Ground-state bootstrap of three planar rotors with ferromagnetic coupling

The angles φⱼ have period 2π, and nⱼ = −i ∂/∂φⱼ has no cut-off. H = n₁² + n₂² + n₃² + V, with
  V = −4 cos φ₁ − 4 cos φ₂ − 4 cos φ₃ − 0.5 cos(φ₁ − φ₃) − 0.5 cos(φ₁ − φ₂).
Bound the ground energy E₀ on both sides.

Bounds, including derived ones, are rounded outwards (lower ones down, upper ones up). Gaps and growth factors come from the printed numbers.

The ground state is invariant under (φ₁, φ₂, φ₃) → (−φ₁, −φ₂, −φ₃) and (φ₂, φ₃) → (φ₃, φ₂). For an angle θ, write i[H, θ] = 2κm with [θ, m] = i, and V′ = i[m, V]. The stationarity of m sin tθ is the recursion 2κt⟨m cos tθ m⟩ = ⟨V′ sin tθ⟩ − ½κt³⟨cos tθ⟩. For instance, at t = 1:
  θ = φ₁: κ = 1, m = n₁, V′ = 4 sin φ₁ + 0.5 sin(φ₁ − φ₃) + 0.5 sin(φ₁ − φ₂)
    ⟨m cos θ m⟩ = 1 − 0.25⟨cos φ₁⟩ + 0.125⟨cos φ₂⟩ + 0.125⟨cos φ₃⟩ − ⟨cos 2φ₁⟩ − 0.125⟨cos(2φ₁ − φ₃)⟩ − 0.125⟨cos(2φ₁ − φ₂)⟩
  θ = φ₁ − φ₃: κ = 2, m = 0.5n₁ − 0.5n₃, V′ = 2 sin φ₁ − 2 sin φ₃ + 0.5 sin(φ₁ − φ₃) + 0.25 sin(φ₁ − φ₂)
    ⟨m cos θ m⟩ = (2 + 8⟨cos φ₁⟩ + 8⟨cos φ₃⟩ − 8⟨cos(φ₁ − φ₃)⟩ + ⟨cos(φ₂ − φ₃)⟩ − 8⟨cos(2φ₁ − φ₃)⟩ − 8⟨cos(φ₁ − 2φ₃)⟩ − 2⟨cos(2φ₁ − 2φ₃)⟩ − ⟨cos(2φ₁ − φ₂ − φ₃)⟩)/32
  θ = φ₂: κ = 1, m = n₂, V′ = 4 sin φ₂ − 0.5 sin(φ₁ − φ₂)
    ⟨m cos θ m⟩ = 1 + 0.125⟨cos φ₁⟩ − 0.25⟨cos φ₂⟩ − ⟨cos 2φ₂⟩ − 0.125⟨cos(φ₁ − 2φ₂)⟩

For a real periodic F, H is the local energy ε = (H exp F)/exp F plus a positive form in the operators ∂ⱼ − ∂ⱼF. Take
  F = 1.3 cos φ₁ + 1.3 cos φ₂ + 1.3 cos φ₃ + 0.1 cos(φ₁ − φ₃) + 0.1 cos(φ₁ − φ₂)
  ∂₁F = −1.3 sin φ₁ − 0.1 sin(φ₁ − φ₃) − 0.1 sin(φ₁ − φ₂)
  ∂₂F = −1.3 sin φ₂ + 0.1 sin(φ₁ − φ₂)
  ∂₃F = −1.3 sin φ₃ + 0.1 sin(φ₁ − φ₃)
  ε = −2.555 − 2.96 cos φ₁ − 2.83 cos φ₂ − 2.83 cos φ₃ + 0.845 cos 2φ₁ − 0.3 cos(φ₁ − φ₃) − 0.3 cos(φ₁ − φ₂) + 0.845 cos 2φ₂ − 0.01 cos(φ₂ − φ₃) + 0.845 cos 2φ₃ + 0.13 cos(2φ₁ − φ₃) + 0.13 cos(2φ₁ − φ₂) + 0.13 cos(φ₁ − 2φ₃) + 0.13 cos(φ₁ − 2φ₂) + 0.01 cos(2φ₁ − 2φ₃) + 0.01 cos(2φ₁ − φ₂ − φ₃) + 0.01 cos(2φ₁ − 2φ₂)
A sum of squares proves ε ≥ −9.13, so E₀ ≥ −9.13.

At level L, an operator O combines products of up to L of V's exponentials, and of up to L − 1 with one nⱼ. Every state has ⟨O†O⟩ ≥ 0, and the ground state is stationary and has ⟨O†[H, O]⟩ ≥ 0 too. The least and greatest ⟨H⟩ that they allow bound E₀, by exactly checked semidefinite duals. The gap is from the lower bound to the best trial energy, relative to the zero-point energy, E₀ − min V ≈ 4.35.

L | operators | lower, from ⟨O†O⟩ alone | lower | upper | gap | seconds
1 | 14 | −9.00 | −8.95 | none | 0.069 | 0.1
2 | 78 | −8.667 | −8.6526 | −7.87 | 0.0010 | 3

Trial states give E₀ ≤ −8.642 (a product state) and E₀ ≤ −8.6482 (all |nⱼ| ≤ 9). With constraints left out at level 2:

restriction | lower | distance from the best trial energy grows by
no exponential multiplies an nⱼ | −8.709 | ×14
only multiples of one term's angle | −8.6526 | ×1.0
no product of two exponentials | −8.677 | ×6.5
no new operator uses φ₁ | −8.6575 | ×2.1
no new operator uses φ₁ − φ₃ or φ₁ − φ₂ | −8.6528 | ×1.0

The constraints bound other means too. The last two columns are uncertified.

mean of | certified at level 2, with ⟨H⟩ ≤ the trial energy | an optimum of ⟨O†O⟩ ≥ 0 at level 1 | product state
cos(φ₁ − φ₂) | [0.7070, 0.7096] | 0.71 | 0.70
cos φ₁ | [0.8361, 0.8387] | 0.84 | 0.84
cos φ₂ | [0.8299, 0.8319] | 0.83 | 0.83
n₁² | [0.7034, 0.7126] | 0.60 | 0.71
n₁n₂ | [−0.0329, −0.0309] | −0.027 | 0 within 10⁻⁴
n₃² | [0.6716, 0.6791] | 0.56 | 0.68

O = −sin φ₁ − sin φ₂ − sin φ₃ has zero mean, ⟨O[H, O]⟩ ≤ 2.229 and ⟨O²⟩ ≥ 0.818, so E₁ − E₀ ≤ 2.725 (diagonalization gives 2.572). The harmonic approximation min V + ½Σω, with min V ≈ −13 and ω ≈ 2.83, 3, 3.32, gives −8.425, which is provably too high.